Two-sided Dirac bounds for a muon bound to a hollow Ge nucleus

In the continuum in three dimensions (ħ = c = 1, unit mass), the radial Dirac equations are G′ + κG/r = (1 + E − V)F and F′ − κF/r = (1 − E + V)G, with V = −0.234/2.1 for r < 2.1 and −0.234/r beyond. This models a fixed nucleus with Z = 32, with rounded parameters and no other forces, and mc² is taken as 105.7 MeV. Bound the lowest level above −1 for κ = −1 (1s1/2), κ = −2 (2p3/2) and κ = 1 (2p1/2). Errors are relative to the binding energy 1 − E.

Bounds are rounded outwards (lower ones down, upper ones up). Errors come from the printed numbers.

Eliminating F shows that Q = ∫[(G′ + κG/r)²/(1 + E − V) + (1 − E + V)G²] dr vanishes on an eigenfunction. Its denominator is positive for E > −1, as V ≤ 0. Completing the square with any guess y(r) for −F/G gives Q ≥ ∫(1 + y²)(L − E)G² dr, where L = V + (1 − y² + y′ − 2κy/r)/(1 + y²). So E ≥ inf L. Since Q falls as E rises, any G with Q < 0 at a trial energy under 1 puts a level below it (Talman's minimax). Averages are taken in G². From a simple start, and with coefficients from convex optimization, each step adds the term that does best and can be rounded and proved in interval arithmetic, with near ties going to the shorter formula. A few of the others, picked by rank, are compared with it, using unrounded and uncertified optima. The tables give L at a few radii, the lower bound's error, and the time to round and prove it. Errors are measured from the middle of a validated node count's interval.

Take κ = −1 (1s1/2). As V ≥ −0.234/r, E ≥ √(1 − 0.234²) ≥ 0.9722 (17%).
1. With y = 0.119, L = V + (0.985839 + 0.238/r)/1.014161 ≥ 0.972, tightest at r = ∞.
2. Adding e^(−r) removes 33% of the error. That gain would be 98% as large with r/√(1 + r²) and under 1% with r/(4 + r²). With y = 0.11 − 0.1e^(−r), y′ + 2y/r = 0.22/r + 0.1(r − 2)e^(−r)/r and L ≥ 0.9734, tightest at r ≈ 4.9.
A node count gives 0.97629100 < E < 0.97629101.
step | L(1) | L(3.4) | L(6.6) | L(11) | L(20) | error | time
1 | 1.0953 | 0.9723 | 0.9722 | 0.9721 | 0.9721 | 18% | 10 ms
2 | 1.0601 | 0.9740 | 0.9737 | 0.9746 | 0.9753 | 12% | 80 ms
G = r e^(−0.19r) has ⟨V⟩ ≈ −0.0412431 and ⟨0.19²/(1.97665 − V)⟩ ≈ 0.0178928, whose sum is below −0.02335, so E ≤ 0.97665 (1.5%). G = r e^(−0.217√(r² + 6.25)) has ⟨V⟩ ≈ −0.042760473 and ⟨(0.217r/√(6.25 + r²))²/(1.9762992 − V)⟩ ≈ 0.019059576, whose sum is below −0.0237008, so E ≤ 0.9762992 (0.035%). The Schrödinger equation gives about 0.976419, rest mass included, which these bounds exclude even without the node count.

Take κ = −2 (2p3/2). As V ≥ −0.234/r, E ≥ √(1 − (0.234/2)²) ≥ 0.9931319 (0.071%).
1. With y = 0.058702, y′ + 4y/r = 0.234808/r and L ≥ 0.9931318, tightest at r = ∞.
A node count gives 0.993136761 < E < 0.993136762.
step | L(5) | L(12) | L(20) | L(31) | L(50) | error | time
1 | 0.9931321 | 0.9931320 | 0.9931319 | 0.9931319 | 0.9931319 | 0.072% | 10 ms
G = r² e^(−0.12r) has ⟨V⟩ ≈ −0.014034583 and ⟨0.12²/(1.9931398 − V)⟩ ≈ 0.007174378, whose sum is below −0.0068602, so E ≤ 0.9931398 (0.044%). G = r^2.01 e^(−0.118r) has ⟨V⟩ ≈ −0.0137325678 and ⟨(0.01/r − 0.118)²/(1.99313705 − V)⟩ ≈ 0.0068696152, whose sum is below −0.00686295, so E ≤ 0.99313705 (0.0042%).

Take κ = 1 (2p1/2).
1. With y = −1.42/r + 0.057, y′ − 2y/r = 4.26/r² − 0.114/r and L ≥ 0.99285, tightest at r ≈ 18.
2. Adding 1/(1 + r) removes 89% of the error. That gain would be 99% as large with r/(25 + r²). With y = −1.185/r + 0.05914 − 0.315/(1 + r), y′ − 2y/r = 3.555/r² − 0.11828/r + 0.315(2 + 3r)/(r(1 + r)²) and L ≥ 0.993028, tightest at r ≈ 15 and ∞.
3. Adding r/(4 + r²) removes 41% of the error. That gain would be about as large with r/√(1 + r²). With y = −1.196/r + 0.0591 − 0.265/(1 + r) − 0.0374r/(4 + r²), y′ − 2y/r = 3.588/r² − 0.1182/r + 0.265(2 + 3r)/(r(1 + r)²) + 0.0374(4 + 3r²)/(4 + r²)² and L ≥ 0.993037, tightest at r ≈ 16.
A node count gives 0.993049904 < E < 0.993049905.
step | L(5) | L(12) | L(20) | L(30) | L(50) | error | time
1 | 0.99556 | 0.99301 | 0.99286 | 0.99295 | 0.99311 | 2.9% | 80 ms
2 | 0.993238 | 0.993031 | 0.993030 | 0.993033 | 0.993034 | 0.32% | 0.2 s
3 | 0.993041 | 0.993037 | 0.993037 | 0.993038 | 0.993038 | 0.19% | 0.4 s
G = r² e^(−0.12r) has ⟨V⟩ ≈ −0.014034583 and ⟨(3/r − 0.12)²/(1.993051 − V)⟩ ≈ 0.007085543, whose sum is below −0.006949, so E ≤ 0.993051 (0.016%). G = r^1.97 e^(−0.118r) has ⟨V⟩ ≈ −0.0140103612 and ⟨(2.97/r − 0.118)²/(1.9930504 − V)⟩ ≈ 0.0070607542, whose sum is below −0.0069496, so E ≤ 0.9930504 (0.0071%).

Without the node counts, the best bounds above put E(−2) − E(−1) between 1.77 and 2.09 MeV, and E(1) − E(−2) between −0.0106 and −0.0086 MeV, which fixes the sign of this spin–orbit splitting.